Boundary terms in a cluster bound for the Hubbard model on the tetrahelix at n = 1/3

Spin-½ electrons move on an infinite one-dimensional lattice. The bonds are of three types:
  α (first neighbours): j–(j+1), with t = 1
  β (second neighbours): j–(j+2), with t = 0.25
  γ (third neighbours): j–(j+3), with t = 0.25
Each site has six bonds.

  H = −Σ_bonds t T_ij + Σ_sites U d_i,

with T_ij = Σ_σ (c†_iσ c_jσ + h.c.), n_i = n_i↑ + n_i↓ and d_i = n_i↑ n_i↓. Here U = 4. There are n = 1/3 electrons per site, and e is the ground-state energy per site.

Take 6 consecutive sites, numbered 1 to 6. Which equalities between the means of equivalent operators raise its lower bound on e most, starting from equal weights?

Bounds are rounded outwards (lower ones down, upper ones up). Gaps and percentages come from the printed numbers.

Averaging a ground state over the lattice's symmetries keeps its energy and gives equivalent terms equal means. So if a cluster operator h has the same total coefficient, for each type of term, as one cell of H − μ Σ n_i, then e − (1/3)μ = ⟨h⟩, which is at least the lowest level λ of h over all sectors of particle number and Sᶻ. Each bound has its own best μ, and a cluster's means refer to a mixture of the lowest states of h with the right density. The cluster has the bonds α 12 23 34 45 56, β 13 24 35 46, γ 14 25 36. Equal weights give
  h = −0.2(T_12 + T_23 + T_34 + T_45 + T_56) − 0.0625(T_13 + T_24 + T_35 + T_46) − (1/12)(T_14 + T_25 + T_36) + (2/3)(d_1 + d_2 + d_3 + d_4 + d_5 + d_6) − μ[(1/6)(n_1 + n_2 + n_3 + n_4 + n_5 + n_6)],
and e ≥ −0.9596 at μ ≈ −0.68. The largest sector has 400 states. Some of the means that should agree are (uncertified)
  d_1 0.003, d_2 0.014, d_3 0.023;
  T_12 0.542, T_23 0.772, T_34 0.831;
  T_13 0.579, T_24 0.760;
  T_14 0.575, T_25 0.701;
  n_1 0.206, n_2 0.366, n_3 0.428.

Upper bounds come from trial states. Uncorrelated sites, filled at random so as to minimize just the on-site terms, have energy 0. A Hartree–Fock state with no appreciable local spins and about equal densities on all sites gives e ≤ −0.7694. Matrix-product states of bond dimension 16, 40 and 100 give e ≤ −0.8066, −0.8094 and −0.8099. A gap is the distance from a lower bound to −0.8099, relative to the energy 0.8099 gained over the uncorrelated sites.

If operators F and G are equivalent in the lattice, a multiple of F − G may be added to h, and the best one forces ⟨F⟩ = ⟨G⟩. Below, operators are averaged over the permutations generated by (1 6)(2 5)(3 4). We write X_ij = Σ_σ (c†_iσ c_jσ + h.c.) n_i,−σ and Y_ij = Σ_σ (c†_iσ c_jσ + h.c.)(n_i,−σ − n_j,−σ)². For the five types of operator whose means disagree most, among simple ones on up to three orbitals, imposing just the most violated relation gives
  T_34 − T_12, with mean 0.289: e ≥ −0.9442;
  n_3 − n_1, with mean 0.222: e ≥ −0.9325;
  Y_34 − Y_12, with mean 0.189: e ≥ −0.9452;
  T_24 − T_13, with mean 0.181: e ≥ −0.9447;
  T_25 − T_14, with mean 0.126: e ≥ −0.9561.
Each step below makes such trials and keeps the best, reoptimizing all coefficients.
step | F | G | ⟨F⟩, ⟨G⟩ before | both after | lower bound | its rise as a share of the starting gap
1 | n_3 | n_1 | 0.428, 0.206 | 0.315 | −0.9325 | 18%
2 | n_2 | n_1 | 0.370, 0.315 | 0.333 | −0.9303 | 1.5%
3 | X_34 | X_12 | 0.081, 0.051 | 0.069 | −0.9275 | 1.9%
4 | n_2 T_34 | n_1 T_23 | 0.127, 0.116 | 0.123 | −0.9271 | 0.3%
5 | Y_25 | Y_14 | 0.160, 0.153 | 0.156 | −0.9271 | 0%

Steps 3, 4 and 5 bring in operators that h did not contain. Rounded to three decimals, the final certificate, at μ = −1.105, adds to h
  0.115(n_3 − n_1) + 0.072(n_2 − n_1) + 0.16(X_34 − X_12) + 0.071(n_2 T_34 − n_1 T_23) + 0.02(Y_25 − Y_14).
With 0, 1, 2, … electrons the lowest levels are about 0.00, −0.32, −0.559, −0.557, −0.48, −0.10, 0.29, 0.94, 1.68, 2.67, 3.72, 4.95, 6.21. The proved minimum gives e ≥ −0.5587 − 1.105 × 1/3 ≥ −0.9271.

Optimizing the weights of H's terms imposes 8 relations and gives −0.9270. Whole families, with S_i the spin at i, P_ij = c†_i↑ c†_i↓ c_j↓ c_j↑ + h.c., S_ij = ½ c†_i σ c_j + h.c. (σ being the Pauli matrices) and R_kij = c†_k↑ c†_k↓ (c_i↓ c_j↑ + c_j↓ c_i↑) + h.c., add next to nothing to that. The trials were of n_i n_j, S_i·S_j, P_ij, X_ij, Y_ij, n_i d_j, d_i d_j, n_k T_ij, S_k·S_ij, R_kij, d_k T_ij, n_k n_i n_j, n_k S_i·S_j and d_k S_i·S_j, alone and in combination.

The gap 0.1171 of the best bound splits among the terms of H by the difference of their uncertified means:
term | coefficient per site | mean in the bound | in the best trial state | part of the gap
d_i | 4 | 0.012 | 0.011 | −0.004
T_ij on α bonds | −1 | 0.652 | 0.620 | 0.032
T_ij on β bonds | −0.25 | 0.645 | 0.529 | 0.029
T_ij on γ bonds | −0.25 | 0.644 | 0.405 | 0.060

Result: −0.9270 ≤ e ≤ −0.8099, a gap of 14%. The lower bound comes from optimizing the weights of H's terms, by a separate certificate that is not shown. The best mean-field energy found, −0.7694, is too high by 0.0405 to 0.1576.